O(3) quantum rotors on the hyperkagome lattice

Each site of the infinite hyperkagome lattice (corner-sharing triangles in three dimensions) has a unit vector n with 3 components, whose squared angular momentum L² has levels l(l + 1). A site has 4 neighbours.
H = ½ Σ L_i² − Σ_⟨ij⟩ n_i·n_j.
Bound the ground-state energy per site, e.

Bounds are rounded outwards (lower ones down, upper ones up). Gaps come from the printed bounds.

Write the coupling as −2n·γn, where the matrix γ has 1/4 on bonds. Then −1 ≤ γ ≤ 1, and dropping L² gives e ≥ −2. Next give each bond the share |γ_ij| of its ends' kinetic energy. Its ground state is rotation invariant, and there it is |γ_ij| times the pendulum L² − 4 cos θ, with cos θ = n_i·n_j, which is tridiagonal on the zonal harmonics C_l, since cos θ C_l = ((l + 1)C_(l+1) + l C_(l−1))/(2l + 1). Its off-diagonal entries are negative, so putting any positive numbers in place of the C_l bounds it by the least ratio of a row's value to its C_l. Successive ratios C_l/C_(l−1) = 0.427, 0.218, 0.151, 1, 1, … give at least −1.709. The shares add up to ½ per site, so e ≥ −0.855.

Completing a square gives L_i² ≥ div F_i − F_i² for any tangent field F_i. For a matrix B = b(γ), let F_i be the part of (Bn)_i tangent to the sphere, and s = n_i·(Bn)_i. Then L_i² ≥ 2(B_ii − s) + s² − (Bn)_i², and s² − 2s ≥ −1. What is left of H is a quadratic form in unit vectors, which its extreme eigenvalue bounds, so
e ≥ tr b − 1/2 − ½ max(b² + 4γ),
with the trace taken per site and the maximum over −1 ≤ γ ≤ 1. Closed walks give tr γ² = 4/4² = 1/4, tr γ³ = 4/4³ = 1/16, tr γ⁴ = 28/4⁴, tr γ⁵ = 60/4⁵ and tr γ⁶ = 260/4⁶, while tr γ = 0.
b = 1.74 − 1.15γ has tr b = 1.74 and b² + 4γ = 3.0276 − 0.002γ + 1.3225γ² ≤ 4.353, so e ≥ −0.937.
b = 2 − 1.16γ − 0.54γ² has tr b = 1.865 and b² + 4γ = 4 − 0.64γ − 0.8144γ² + 1.2528γ³ + 0.2916γ⁴ ≤ 4.091, so e ≥ −0.681.
b = 2.01 − 1.04γ − 0.48γ² − 0.26γ³ has tr b = 1.87375 and b² + 4γ = 4.0401 − 0.1808γ − 0.848γ² − 0.0468γ³ + 0.7712γ⁴ + 0.2496γ⁵ + 0.0676γ⁶ ≤ 4.053, so e ≥ −0.653.
The spherical model's b = √(4 − 4γ) has tr b ≥ 1.9086 by Gauss quadrature, so e ≥ −0.592, which is the spin-wave energy less 1/2.

From above, independent rotors with |ψ|² = exp(κ cos θ) have ⟨cos θ⟩ = m(κ) = coth κ − 1/κ and energy ¼κm − 2m². At κ = 3.3, m = 0.6997 and e ≤ −0.401. The bound from a Jastrow state, |ψ|² = exp(−0.68 × potential energy), is only −0.211.

The table collects the lower bounds, by the degree of b. Gaps to −0.401 are relative to the best trial state's |e|, 0.401.
method | e ≥ | gap | seconds
single bonds | −0.855 | 113% | –
degree 1 | −0.937 | 134% | 0.002
degree 2 | −0.681 | 70% | 0.003
degree 3 | −0.653 | 63% | 0.007
degree 5 | −0.610 | 52% | 0.009
degree 8 | −0.595 | 48% | 0.04
square root | −0.592 | 48% | 0.04
So −0.592 ≤ e ≤ −0.401. Second-order perturbation theory gives −(2 × 1)/6 ≈ −0.333, above a trial state. Spin waves give −2 + 1.909 ≈ −0.09, above a trial state.

With the coupling scaled, and the better lower bound's gap relative to the size of the upper bound:
factor | e ≥ (bonds) | e ≥ (square root) | e ≤ | state | gap
1/8 | −0.0206 | −0.0083 | −0.0051 | Jastrow | 63%
1/4 | −0.0790 | −0.0348 | −0.0196 | Jastrow | 78%
1/2 | −0.279 | −0.151 | −0.069 | Jastrow | 119%
2 | −2.262 | −1.801 | −1.560 | product | 15%
4 | −5.432 | −4.683 | −4.383 | product | 6.8%
16 | −26.62 | −24.87 | −24.37 | product | 2.1%